Weighted cluster bounds for the Hubbard model on a chain with four-rings and four sites per cell at n = 3/4

Spin-½ electrons move on an infinite one-dimensional lattice with sites A, B, C and D in each cell. Each cell's bonds, with the far end's cell offset in brackets, are of four types:
  α: A–B, A–D
  β: B–C, C–D
  γ: B–B(1), D–D(1)
  δ: C–C(1)
Coordination numbers are 2 for A, and 4 for B, C and D.

  H = −Σ_bonds t T_ij + Σ_sites U d_i,

with T_ij = Σ_σ (c†_iσ c_jσ + h.c.), n_i = n_i↑ + n_i↓ and d_i = n_i↑ n_i↓. Here t = 1 and U = 5. There are n = 3/4 electrons per site, or 3 per cell, and e is the ground-state energy per site. How well do clusters of 2 to 8 sites, and stars, bound e from below?

Bounds are rounded outwards (lower ones down, upper ones up), and levels are rounded down unless marked “about”. Unless stated otherwise, gaps and percentages come from the printed numbers.

Single bonds. Sharing each site's terms equally among its bonds writes H − μ Σ n_i, with μ = −1.8, as a sum of two-site operators h.
  α, 2 per cell (1 = A, 2 = B): h = −T_12 + 2.5 d_1 + 1.25 d_2 + 0.9 n_1 + 0.45 n_2. With N = 0 to 4 electrons the lowest levels are 0, −0.35, −0.0296, 3.9 − 0.05√689 ≥ 2.5875 and 6.45.
  β, 2 per cell (1 = B, 2 = C): h = −T_12 + 1.25(d_1 + d_2) + 0.45(n_1 + n_2). The levels are 0, −0.55, 1.525 − 0.125√281 ≥ −0.5704, 1.6 and 4.3.
  γ, 2 per cell (1 = B, 2 = B): the same h as β.
  δ, 1 per cell (1 = C, 2 = C): the same h as β.
A cell has ⟨Σ n_i⟩ = 3, so e ≥ [2 × (−0.35) + 2 × (−0.5704) + 2 × (−0.5704) − 0.5704 − 1.8 × 3]/4 = −2.2380.

Stars. Give each site its own terms, with μ = 1, and half of each of its bonds. Its neighbours then enter through a single orbital 2, with hopping ½√(Σt²).
  A: Σt² = 2 × 1², so h = −√0.5 T_12 + 5 d_1 − n_1, with lowest levels 0, −0.5 − 0.5√3 ≥ −1.3661, −1.7734, 1 − 1.5√2 ≥ −1.1214 and 3 for N = 0 to 4.
  B and D: Σt² = 4 × 1², so h = −T_12 + 5 d_1 − n_1, with lowest levels 0, −0.5 − 0.5√5 ≥ −1.6181, −2.2636, 1 − √5 ≥ −1.2361 and 3 for N = 0 to 4.
  C: Σt² = 4 × 1², so h = −T_12 + 5 d_1 − n_1, with lowest levels 0, −0.5 − 0.5√5 ≥ −1.6181, −2.2636, 1 − √5 ≥ −1.2361 and 3 for N = 0 to 4.
So e ≥ [−1.7734 + 2 × (−2.2636) − 2.2636 + 1 × 3]/4 ≥ −1.3911.

Upper bounds come from trial states. Uncorrelated sites, filled at random so as to minimize just the on-site terms, have energy 0. A Hartree–Fock state in a tripled cell (local spins up to 0.40, a net spin of 0.04 per site, densities that differ by up to 0.26 on equivalent sites) gives e ≤ −0.8343. Matrix-product states of bond dimension 16, 40 and 100 give e ≤ −0.8939, −0.9405 and −0.9644. A gap is the distance from a lower bound to −0.9644, relative to the energy 0.9644 gained over the uncorrelated sites.

Anderson's clusters. Averaging a ground state over the lattice's symmetries keeps its energy and gives equivalent terms equal means. The equivalent sites are B ~ D. So if a cluster operator h has the same total coefficient, for each type of term, as one cell of H − μ Σ n_i, then 4e − 3μ = ⟨h⟩, which is at least the lowest level λ of h over all sectors of particle number and Sᶻ. Each bound has its own best μ, and a cluster's means refer to a mixture of the lowest states of h with the right density. Several clusters (I, II, …) may share h, and then their λ add. In equal sharing, each of them counts once for every symmetric copy that it has per cell. The table gives the lower bound on e when each total is shared equally, and when the shares are optimized. Sites are named by position, so B1 is site B of cell 1.
row | sites | shape | bonds | largest sector | equal weights | optimized | gap | seconds
(a) | A0 B0 C0; A0 B0 B1; B0 C0 C1 | path; path; path | 1α 1β; 1α 1γ; 1β 1δ | 9 | −1.9508 | −1.8999 | 97% | 0.2
(b) | B0 C0 B1 C1; A0 B0 C0 D0 | 4-ring; 4-ring | 2β 1γ 1δ; 2α 2β | 36 | −1.5985 | −1.5482 | 61% | 0.2
(c) | A0 B0 C0 B1; B0 C0 D0 C1 | star; star | 1α 1β 1γ; 2β 1δ | 36 | −1.7011 | −1.5616 | 62% | 0.2
(d) | A0 B0 C0 B1 C1 | 4-ring, one dangling site | 1α 2β 1γ 1δ | 100 | −1.4750 | −1.4361 | 49% | 0.2
(e) | A0 B0 C0 D0 B1 C1 | two 4-rings | 2α 3β 1γ 1δ | 400 | −1.4064 | −1.3413 | 39% | 0.5
(f) | B0 C0 A1 B1 C1 B2 | 4-ring, two dangling sites | 1α 2β 2γ 1δ | 400 | −1.4424 | −1.3192 | 37% | 0.5
(g) | A0 B0 C0 D0 B1 C1 D1 | three 4-rings | 2α 4β 2γ 1δ | 1225 | −1.3261 | −1.3154 | 36% | 0.9
(h) | B0 C0 A1 B1 C1 D1 B2 | two 4-rings, one dangling site | 2α 3β 2γ 1δ | 1225 | −1.3235 | −1.2419 | 29% | 2
(i) | A0 B0 C0 D0 A1 B1 C1 D1 | four 4-rings | 4α 4β 2γ 1δ | 4900 | −1.2525 | −1.2525 | 30% | 2
(j) | B0 C0 A1 B1 C1 D1 B2 C2 | three 4-rings | 2α 4β 2γ 2δ | 4900 | −1.2490 | −1.1633 | 21% | 9
Optimized, (h) with 7 sites beats every equal-weight row. At equal size, optimized (f) beats (e), (h) beats (g) and (j) beats (i) despite having fewer bonds.

Number the sites as listed, from 1. Row (a) has bonds α 12, β 23 in I, α 12, γ 23 in II and β 12, δ 23 in III. Its optimized weights, at μ = 0.85, round to
  h on I = −0.3 T_12 − 0.34 T_23 + 0.75 d_1 + 0.86 d_2 + 0.39 d_3 − 0.12 n_1 − 0.12 n_2 − 0.14 n_3.
  h on II = −1.7 T_12 − 2 T_23 + 4.25 d_1 + 4.98 d_2 + 2.23 d_3 − 0.73 n_1 − 0.69 n_2 − 0.74 n_3.
  h on III = −1.66 T_12 − T_23 + 1.93 d_1 + 3.74 d_2 + 0.87 d_3 − 0.15 n_1 − 0.29 n_2 − 0.42 n_3.
With 0, 1, 2, … electrons the lowest levels are about 0.00, −0.58, −0.970, −0.969, −0.65, 0.16, 1.24 on I; 0.00, −3.34, −5.582, −5.585, −3.72, 0.93, 7.14 on II; 0.00, −2.20, −3.597, −3.597, −3.02, 0.17, 4.82 on III. The proved minima give e ≥ [−0.9696 − 5.5849 − 3.5973 + 0.85 × 3]/4 ≥ −1.9005. A separate certificate, not shown, has less rounded coefficients, and its own minima over all particle numbers give −1.8999.

Row (e) has bonds α 12 14, β 23 34 56, γ 25, δ 36. Its optimized weights, at μ = 0.37, round to
  h = −1.42 T_12 − 0.58 T_14 − 0.98 T_23 − 0.4 T_34 − 0.62 T_56 − 2 T_25 − T_36 + 5 d_1 + 6.35 d_2 + 0.21 d_4 + 3.44 d_5 + 2.7 d_3 + 2.3 d_6 − 0.37 n_1 − 0.59 n_2 + 0.13 n_4 − 0.28 n_5 − 0.23 n_3 − 0.14 n_6.
The levels are about 0.00, −3.24, −5.51, −6.22, −6.474, −6.478, −6.42, −5.26, −3.03, −0.14, 3.61, 9.45, 17.04. The proved minimum gives e ≥ [−6.4783 + 0.37 × 3]/4 ≥ −1.3421. A separate certificate with less rounded coefficients gives −1.3413.

Row (f) has bonds α 34, β 12 45, γ 14 46, δ 25. Its optimized weights, at μ = 0.6, round to
  h = −2 T_34 − 0.53 T_12 − 1.47 T_45 − 1.28 T_14 − 0.72 T_46 − T_25 + 5 d_3 + 1.59 d_1 + 8.31 d_4 + 0.1 d_6 + 2.24 d_2 + 2.76 d_5 − 0.6 n_3 − 0.43 n_1 − 0.69 n_4 − 0.08 n_6 − 0.21 n_2 − 0.39 n_5.
The levels are about 0.00, −3.56, −5.96, −6.74, −7.079, −7.075, −7.03, −6.64, −5.45, −3.01, 0.21, 6.12, 15.20. The proved minimum gives e ≥ [−7.0788 + 0.6 × 3]/4 = −1.3197. A separate certificate with less rounded coefficients gives −1.3192.

Row (h) has bonds α 34 36, β 12 45 56, γ 14 47, δ 25. In its certificate, at μ = 0.39, h is the sum over rows of the coefficient times the average of the operators.
operators | equal share | mean at equal shares (uncertified) | optimized coefficient, rounded
T_ij on α bonds, total −2:
  T_34 | 1/2 | 0.78 | −1.37
  T_36 | 1/2 | 0.99 | −0.63
T_ij on β bonds, total −2:
  T_12 | 1/3 | 0.70 | −0.42
  T_45 | 1/3 | 0.18 | −1.21
  T_56 | 1/3 | 0.87 | −0.37
T_ij on γ bonds, total −2:
  T_14 | 1/2 | 1.03 | −1.11
  T_47 | 1/2 | 1.26 | −0.89
d_i on B and D, total 10:
  d_1 | 1/4 | 0.04 | 1.61
  d_4 | 1/4 | 0.13 | 6.68
  d_6 | 1/4 | 0.06 | 0.91
  d_7 | 1/4 | 0.05 | 0.8
d_i on C, total 5:
  d_2 | 1/2 | 0.08 | 2.1
  d_5 | 1/2 | 0.09 | 2.9
n_i on B and D, total −0.78:
  n_1 | 1/4 | 0.65 | −0.29
  n_4 | 1/4 | 0.86 | −0.51
  n_6 | 1/4 | 0.76 | 0
  n_7 | 1/4 | 0.74 | 0.02
n_i on C, total −0.39:
  n_2 | 1/2 | 0.82 | −0.06
  n_5 | 1/2 | 0.81 | −0.33
The terms that leave no choice add −T_25 + 5 d_3 − 0.39 n_3.
The levels are about 0.00, −2.88, −4.96, −5.64, −5.99, −6.138, −6.136, −5.79, −4.92, −3.57, −1.93, 0.56, 3.94, 9.40, 16.88. The proved minimum gives e ≥ [−6.1380 + 0.39 × 3]/4 = −1.2420. A separate certificate with less rounded coefficients gives −1.2419. Equal weights let ⟨T_56⟩ exceed ⟨T_45⟩ by 0.69, and the optimum brings both to about 0.54.

Reweighting (h) gains 0.0816, or 23% of its gap at equal weights. By the unrounded bounds of separate runs, reweighting only T_ij gives 44% of that gain, only d_i gives 22% and only n_i gives 10%. Reweighting all but T_ij gives 25%, all but d_i gives 57% and all but n_i gives 92%.

The gap 0.2775 of (h) splits among the terms of H by the difference of their uncertified means:
term | coefficient per site | mean in the bound | in the best trial state | part of the gap
T_ij on α bonds | −0.5 | 0.8769 | 0.8936 | −0.0084
T_ij on β bonds | −0.5 | 0.5400 | 0.6539 | −0.0570
T_ij on γ bonds | −0.5 | 0.9625 | 0.5820 | 0.1903
T_ij on δ bonds | −0.25 | 1.4013 | 0.6100 | 0.1978
d_i on A | 1.25 | 0.0296 | 0.0410 | 0.0143
d_i on B and D | 2.5 | 0.0580 | 0.0578 | −0.0005
d_i on C | 1.25 | 0.0930 | 0.0457 | −0.0591
These approximate parts add up to 0.2774.

Result: −1.1633 ≤ e ≤ −0.9644, a gap of 21%. The lower bound comes from row (j), by a separate certificate that is not shown. The best mean-field energy found, −0.8343, is too high by 0.1301 to 0.3290.